Thermal correlation of the spin-½ Heisenberg antiferromagnet on the chain at T = 8

The infinite chain has a site at each integer. Bonds join sites that differ by 1. Each site has Pauli matrices σ = (X, Y, Z), and H is the sum of σᵢ·σⱼ over bonds. Bound ⟨Z₁Z₂⟩, where spin 1 is on the site at 0 and spin 2 is on the site at 1, in any equilibrium state at temperature T = 8 that has all of H's symmetries.

Bounds are rounded outwards (lower ones down, upper ones up), unless marked "about". Gaps come from the printed numbers.

In equilibrium no local operator a can lower the free energy, which gives the energy–entropy balance ⟨a†[H,a]⟩/T ≥ ⟨a†a⟩ ln(⟨a†a⟩/⟨aa†⟩). The right side is convex, and so at least its tangent (1 + t)⟨a†a⟩ − c⟨aa†⟩ whenever c ≥ eᵗ.

Let spins 3 and 4 be those at positions −1 and 2. Then [H, Z₁] = −2iY₁X₂ − 2iY₁X₃ + 2iX₁Y₂ + 2iX₁Y₃, and so on. Symmetry, with complex conjugation, reduces the averages needed below to m₁ = ⟨Z₁Z₂⟩ and m₂ = ⟨Z₂Z₃⟩. Each inequality is scaled to whole numbers.

For a lower bound:
a = X₂ − X₁ − iY₁Z₂ + iZ₁Y₂ has ⟨a†a⟩ = 4 − 12m₁, ⟨aa†⟩ = 4 + 4m₁ and ⟨a†[H,a]⟩ = 16 − 72m₁ + 24m₂, and with t = 1, c = 11/4 gives 5 + 26m₁ + 3m₂ ≥ 0.
The positive operator (1 − X₂X₃)(1 − Y₂Y₃) gives 1 − 3m₂ ≥ 0.
Added with weights 1, 1, these make 6 + 26m₁ ≥ 0. So m₁ ≥ −3/13, about −0.231.

For an upper bound:
a = X₁X₂ + Y₁Y₂ + Z₁Z₂ has ⟨a†a⟩ = 3 − 6m₁, ⟨aa†⟩ = 3 − 6m₁ and ⟨a†[H,a]⟩ = −24m₁ + 24m₂, and with t = 0, c = 1 gives −m₁ + m₂ ≥ 0.
a = X₂ − X₁ + iY₁Z₂ − iZ₁Y₂ has ⟨a†a⟩ = 4 + 4m₁, ⟨aa†⟩ = 4 − 12m₁ and ⟨a†[H,a]⟩ = −16 − 40m₁ − 8m₂, and with t = −1/4, c = 11/14 gives −13 − 122m₁ − 7m₂ ≥ 0.
Added with weights 6, 1, these make −13 − 128m₁ − m₂ ≥ 0. As no m exceeds 1 in size, m₁ ≤ −3/32, about −0.094.

Imposing this for every a on k connected sites, at 12 equally spaced t up to ±0.6875, with stationarity and positive density matrices on k + 1 sites, is a semidefinite program. Gaps are relative to the size of a 14-site cluster's uncertified −0.14.
k | shapes of k sites | unknown averages | m₁ ≥ | m₁ ≤ | gap | time
1 | 1 | 1 | −1.000 | 0.002 | 716% | 0.09 s
2 | 1 | 2 | −0.217 | −0.104 | 81% | 0.1 s
3 | 1 | 7 | −0.161 | −0.117 | 31% | 0.2 s
4 | 1 | 16 | −0.148 | −0.127 | 15% | 4 s

At k = 4, the range is [−0.623, 0.334] without the balance inequalities, [−0.270, −0.127] with only the negative t, [−0.148, −0.096] with only the positive t, and [−0.152, −0.125] with four t up to ±0.5625. Leaving out stationarity changes neither end by as much as 0.001. At other temperatures, with the t spaced to suit, it is [−0.033, −0.031] at T = 32, [−0.068, −0.063] at T = 16, [−0.321, −0.235] at T = 4 and [−0.563, −0.351] at T = 2. At T = 2 the correlation is proved to be below −1/3, so the pair is entangled.